The vertical singlet–triplet gap of 1,2,4-triazine, by partitioning

1,2,4-Triazine, C₃H₃N₃, is the planar ring N–N–CH–N–CH–CH, numbered 1 to 6 in that order. The ring atoms lie on a circle in the yz plane, with z pointing from its centre to N1 and numbers increasing from +z towards +y, and outside bonds are radial. It has N1–N2 = 1.33, N2–C3 = 1.33, C3–N4 = 1.33, N4–C5 = 1.32, C5–C6 = 1.41, C6–N1 = 1.33 and C–H = 1.09 Å. Ĥ is the Coulomb Hamiltonian of 6 π electrons (36 more are frozen) in 6 orbitals: π₁² π₂² π₃² of Hartree–Fock (RHF) in cc-pVDZ, and the 3 virtual π combinations closest to the STO-3G space. Its rounded integrals define a finite-basis problem, not the continuum one. Energies are in mEh, with totals counted from E(RHF) = −278.658 Eh. The Fock levels are π₁ −606 (21% on N2), π₂ −452 (38% on N4), π₃ −399 (33% on C6), π₄ 153 (30% on N1), π₅ 187 (37% on C3) and π₆ 401 (20% on C5). Percentages are uncertified weights of orbitals on atoms and, below, of vectors in excitations i → a of the RHF determinant (only the largest are listed). The active orbitals are then relaxed to minimize the mean energy of the two states below (CASSCF), and keep their names.

Bound G = E(triplet) − E(singlet) between the lowest states of each spin in these orbitals (labels in Cs), from growing sets of perturbatively selected configurations. Bounds are rounded outwards. Widths are taken from the printed bounds; other table entries, intermediate steps and diagnostics use unrounded values.

As an exception, the bounds on G come from the printed bounds on the two energies. The Ritz bound U is rounded up.

Each set starts from the heaviest configuration in its spin's lowest state, as found by an untimed diagonalization. The kept configurations give a Ritz bound U, with residual r. Replacing Ĥ's block among the others by anything smaller gives a lower bound, as a small Schur complement. Two choices are a flat floor q, and a scaled diagonal U + κ(D − U), with D each configuration's mean energy. The best q and κ are found from that whole block, and proved by Cholesky factorizations. For small r, the scaled bound is usually about U − e₂/κ, where e₂ = Σr²/(D − U) is the second-order correction.

The singlet (175 ¹A′ states) starts from RHF's occupations. Its largest second-order terms are 18.5 (π₂ π₃ → π₄ π₅), 13.3 (π₂² → π₄²) and 10.1 (π₃² → π₅²). With a residual norm of 251.50 and q = 109, the flat bound is 56.05 − √(52.95² + 251.50²) ≈ −201.0.
kept | ms | U | ‖r‖ | q | flat bound | e₂ | κ | scaled bound | state that limits κ
1 | 15 | 3.1 | 251 | 109 | −201.0 | 81.8 | 0.20 | −180.5 | 37% π₃ → π₄
3 | 14 | −14.0 | 232 | 111 | −201.6 | 62.7 | 0.23 | −172.2 | 36% π₃ → π₄
10 | 14 | −63.4 | 153 | 112 | −174.4 | 20.0 | 0.29 | −130.6 | 33% π₃ → π₄
21 | 14 | −76.4 | 100 | 137 | −135.1 | 7.81 | 0.35 | −103.6 | 33% π₃ → π₄
43 | 16 | −82.8 | 64.7 | 274 | −101.2 | 2.71 | 0.53 | −89.1 | 44% π₂ → π₅
79 | 21 | −85.1 | 39.2 | 318 | −90.8 | 0.963 | 0.61 | −87.1 | 36% π₂ → π₅
With 43 kept, the scaled bound is 2.8 under the uncertified −86.328, and the flat one 15. Plain U − e₂ is no bound: with 1 kept it gives −78.7, above that −86.328.

The triplet (189 ³A′ states) starts from π₃ → π₅. Left outside is a state that is 70% π₂ → π₄, too low for a useful κ. With a residual norm of 250.98 and q = 89, the flat bound is 143.30 − √(54.30² + 250.98²) ≈ −113.5.
kept | ms | U | ‖r‖ | q | flat bound | e₂ | κ | scaled bound | state that limits κ
1 | 8 | 197.6 | 251 | 89 | −113.5 | – | – | – | 70% π₂ → π₄
3 | 16 | 172.9 | 268 | 191 | −92.4 | 114 | 0.06 | −81.6 | 39% π₁ → π₄
9 | 15 | 117.0 | 204 | 195 | −62.2 | 43.7 | 0.18 | −22.5 | 32% π₁ → π₄
22 | 15 | 90.0 | 145 | 204 | −56.5 | 21.2 | 0.23 | −17.2 | 30% π₁ → π₅
48 | 17 | 73.4 | 97.3 | 334 | 27.7 | 8.49 | 0.41 | 48.8 | 12% π₃² → π₄ π₅
86 | 23 | 65.0 | 46.0 | 460 | 58.2 | 1.67 | 0.50 | 61.1 | 11% π₁ π₂ → π₅ π₆
With 48 kept, the scaled bound is 14 under the uncertified 63.073, and the flat one 35. Plain U − e₂ is no bound: with 9 kept it gives 73.3, above that 63.073. Ignoring the signs outside the kept 48, as Gershgorin's discs do, would cut κ from 0.41 to −0.28.

Row by row, with the better lower bound, G lies in [−116.6, 378.1], [−67.6, 345.1], [40.9, 247.6], [59.2, 193.6], [131.6, 162.5] and [146.2, 152.1]. The last is [3.97, 4.14] eV, with a width of 3.9% of the uncertified |G| = 149.4 mEh. In this space the singlet is lower, as row 3 is the first to show.